A rational local energy for a quadratic-plus-sextic potential on the line

(a) A particle on the line has H = −d²/dx² + V with V = x⁶/4 + x²/2 (ħ²/2m = 1). E₀ is its lowest energy. Bound E₀ by Barta's inequality, with a polynomial factor in the positive function, and by a trial state.
(b) As in (a), with V = x⁶/4 + 2x².
(c) As in (a), with V = x⁶/4 + 4x².

Bounds are rounded outwards (lower ones down, upper ones up). Gaps and percentages come from the rounded numbers as printed.

(a) The ground state has no node, so work among even states. By symmetry all formulas are written for x > 0.

If ψ > 0 and U = Hψ/ψ, the energy of any gψ is ∫ψ²(g′² + Ug²), so E₀ ≥ inf U.

Take ψ = φ = e^(−x²/2). Then
  ψ′/φ = −x
  ψ″/φ = x² − 1
  U = x⁶/4 − x²/2 + 1
  U − 29/40 = x⁶/4 − x²/2 + 11/40 = (x² − 4/5)²(x²/4 + 11/30) + (1/30)(x² − 11/10)² ≥ 0
so E₀ ≥ 29/40 = 0.725.

Take ψ = (1 + 2x²/5)φ with φ = e^(−17x²/20). Then
  ψ′/φ = −17x³/25 − 9x/10
  ψ″/φ = 289x⁴/250 − 51x²/100 − 9/10
  U = (x⁸/10 + x⁶/4 − 239x⁴/250 + 101x²/100 + 9/10)/(1 + 2x²/5)
  (2x² + 5)(U − 9/10) = x⁸/2 + 5x⁶/4 − 239x⁴/50 + 13x²/4 = (1/2)x⁴(x² − 1)² + (9/4)x²(x² − 88/75)² + 381x²/2500 ≥ 0
so E₀ ≥ 9/10 = 0.9.

Take ψ = (1 + 11x²/16 + 7x⁴/32)φ with φ = e^(−19x²/16). Then
  ψ′/φ = −133x⁵/256 − 97x³/128 − x
  ψ″/φ = 2527x⁶/2048 − 817x⁴/1024 + 13x²/128 − 1
  U = (7x¹⁰/128 + 11x⁸/64 − 1791x⁶/2048 + 1169x⁴/1024 + 51x²/128 + 1)/(1 + 11x²/16 + 7x⁴/32)
  (7x⁴ + 22x² + 32)(U − 39/40) = 7x¹⁰/4 + 11x⁸/2 − 1791x⁶/64 + 4753x⁴/160 − 87x²/10 + 4/5 = (x² − 4/3)²[(10125/1024)(x² − 16/75)² + 7x⁶/4 + 1233x⁴/5120] + 293x⁸/7680 + 191x⁶/1440 ≥ 0
so E₀ ≥ 39/40 = 0.975.

Upper bound. The mean energy of any trial state is at least E₀. The state ψ = e^(−ax²/2) has ⟨xⁿ⁺²⟩/⟨xⁿ⟩ = (n + 1)/(2a), and kinetic energy a/2. So ⟨H⟩ = a/2 + 15/(32a³) + 1/(4a), which has a minimum near a = 1.39, and a = 3/2 gives E₀ ≤ 3/4 + 5/36 + 1/6 = 19/18 < 1.0556.

A more flexible state does better. Take ψ = (1 + 3x²/4)φ with φ = e^(−9x²/8), so that ψ′/φ = −27x³/16 − 3x/4. Averaging over the normalized φ², ⟨xⁿ⁺²⟩/⟨xⁿ⟩ = 2(n + 1)/9, so ⟨x²⟩ = 2/9, ⟨x⁴⟩ = 4/27, ⟨x⁶⟩ = 40/243, ⟨x⁸⟩ = 560/2187 and ⟨x¹⁰⟩ = 1120/2187. Then
  norm = ⟨9x⁴/16 + 3x²/2 + 1⟩ = 1/12 + 1/3 + 1 = 17/12
  kinetic = ⟨729x⁶/256 + 81x⁴/32 + 9x²/16⟩ = 15/32 + 3/8 + 1/8 = 31/32
  potential = ⟨9x¹⁰/64 + 3x⁸/8 + 17x⁶/32 + 3x⁴/4 + x²/2⟩ = 35/486 + 70/729 + 85/972 + 1/9 + 1/9 = 1393/2916
and E₀ ≤ (31/32 + 1393/2916)/(17/12) = 33743/33048 < 1.0211.

So 0.9750 ≤ E₀ ≤ 1.0211, a gap of 4.5% of the zero-point energy. Numerically (uncertified) E₀ ≈ 1.01514. On the same scale the lower bounds 0.7250, 0.9000 and 0.9750 miss it by 29%, 11% and 4.0%, and the upper bounds 1.0556 and 1.0211 by 4.0% and 0.59%.

(b) Take ψ = φ = e^(−17x²/24). Then
  ψ′/φ = −17x/12
  ψ″/φ = 289x²/144 − 17/12
  U = x⁶/4 − x²/144 + 17/12
  U − 7/5 = x⁶/4 − x²/144 + 1/60 = (x² − 1/3)²(x²/4 + 3/20) + x⁴/60 + 47x²/720 ≥ 0
so E₀ ≥ 7/5 = 1.4.

Take ψ = (1 + 13x²/50)φ with φ = e^(−x²). Then
  ψ′/φ = −13x³/25 − 37x/25
  ψ″/φ = 26x⁴/25 + 7x²/5 − 37/25
  U = (13x⁸/200 + x⁶/4 − 13x⁴/25 + 3x²/5 + 37/25)/(1 + 13x²/50)
  (13x² + 50)(U − 737/500) = 13x⁸/4 + 25x⁶/2 − 26x⁴ + 5419x²/500 + 3/10 = x²(x² − 4/5)²(13x²/4 + 177/10) + (6/25)(x² − 49/48)² + 479/9600 ≥ 0
so E₀ ≥ 737/500 = 1.474.

Upper bound. The state ψ = e^(−ax²/2) has ⟨xⁿ⁺²⟩/⟨xⁿ⟩ = (n + 1)/(2a), and kinetic energy a/2. So ⟨H⟩ = a/2 + 15/(32a³) + 1/a, which has a minimum near a = 1.72, and a = 5/3 gives E₀ ≤ 5/6 + 81/800 + 3/5 = 3683/2400 < 1.5346.

A more flexible state does better. Take ψ = (1 + 7x²/12)φ with φ = e^(−5x²/4), so that ψ′/φ = −35x³/24 − 4x/3. Averaging over the normalized φ², ⟨xⁿ⁺²⟩/⟨xⁿ⟩ = (n + 1)/5, so ⟨x²⟩ = 1/5, ⟨x⁴⟩ = 3/25, ⟨x⁶⟩ = 3/25, ⟨x⁸⟩ = 21/125 and ⟨x¹⁰⟩ = 189/625. Then
  norm = ⟨49x⁴/144 + 7x²/6 + 1⟩ = 49/1200 + 7/30 + 1 = 1529/1200
  kinetic = ⟨1225x⁶/576 + 35x⁴/9 + 16x²/9⟩ = 49/192 + 7/15 + 16/45 = 3103/2880
  potential = ⟨49x¹⁰/576 + 7x⁸/24 + 67x⁶/72 + 7x⁴/3 + 2x²⟩ = 1029/40000 + 49/1000 + 67/600 + 7/25 + 2/5 = 103967/120000
and E₀ ≤ (3103/2880 + 103967/120000)/(1529/1200) = 15904/10425 < 1.5256.

So 1.4740 ≤ E₀ ≤ 1.5256, a gap of 3.4% of the zero-point energy. Numerically (uncertified) E₀ ≈ 1.52370. On the same scale the lower bounds 1.4000 and 1.4740 miss it by 8.1% and 3.3%, and the upper bounds 1.5346 and 1.5256 by 0.72% and 0.12%.

(c) Take ψ = φ = e^(−x²). Then
  ψ′/φ = −2x
  ψ″/φ = 4x² − 2
  U = x⁶/4 + 2
  U − 2 = x⁶/4 ≥ 0
so E₀ ≥ 2.

Take ψ = (1 + 9x²/40)φ with φ = e^(−99x²/80). Then
  ψ′/φ = −891x³/1600 − 81x/40
  ψ″/φ = 88209x⁴/64000 + 2673x²/800 − 81/40
  U = (9x⁸/160 + x⁶/4 − 30609x⁴/64000 + 527x²/800 + 81/40)/(1 + 9x²/40)
  (9x² + 40)(U − 81/40) = 9x⁸/4 + 10x⁶ − 30609x⁴/1600 + 65x²/8 = x²(x² − 2/3)²(9x²/4 + 5) + 8x²(x² − 17/20)² + 653x⁴/4800 + 221x²/1800 ≥ 0
so E₀ ≥ 81/40 = 2.025.

Upper bound. The state ψ = e^(−ax²/2) has ⟨xⁿ⁺²⟩/⟨xⁿ⟩ = (n + 1)/(2a), and kinetic energy a/2. So ⟨H⟩ = a/2 + 15/(32a³) + 2/a, which has a minimum near a = 2.15, and a = 13/6 gives E₀ ≤ 13/12 + 405/8788 + 12/13 = 13528/6591 < 2.05250.

A more flexible state does better. Take ψ = (1 − 7x²/40)φ with φ = e^(−7x²/8), so that ψ′/φ = 49x³/160 − 21x/10. Averaging over the normalized φ², ⟨xⁿ⁺²⟩/⟨xⁿ⟩ = 2(n + 1)/7, so ⟨x²⟩ = 2/7, ⟨x⁴⟩ = 12/49, ⟨x⁶⟩ = 120/343, ⟨x⁸⟩ = 240/343 and ⟨x¹⁰⟩ = 4320/2401. Then
  norm = ⟨49x⁴/1600 − 7x²/20 + 1⟩ = 3/400 − 1/10 + 1 = 363/400
  kinetic = ⟨2401x⁶/25600 − 1029x⁴/800 + 441x²/100⟩ = 21/640 − 63/200 + 63/50 = 3129/3200
  potential = ⟨49x¹⁰/6400 − 7x⁸/80 + 149x⁶/400 − 7x⁴/5 + 4x²⟩ = 27/1960 − 3/49 + 447/3430 − 12/35 + 8/7 = 12113/13720
and E₀ ≤ (3129/3200 + 12113/13720)/(363/400) < 2.05035.

So 2.02500 ≤ E₀ ≤ 2.05035, a gap of 1.2% of the zero-point energy. Numerically (uncertified) E₀ ≈ 2.049869. On the same scale the lower bounds 2.00000 and 2.02500 miss it by 2.4% and 1.2%, and the upper bounds 2.05250 and 2.05035 by 0.13% and 0.023%.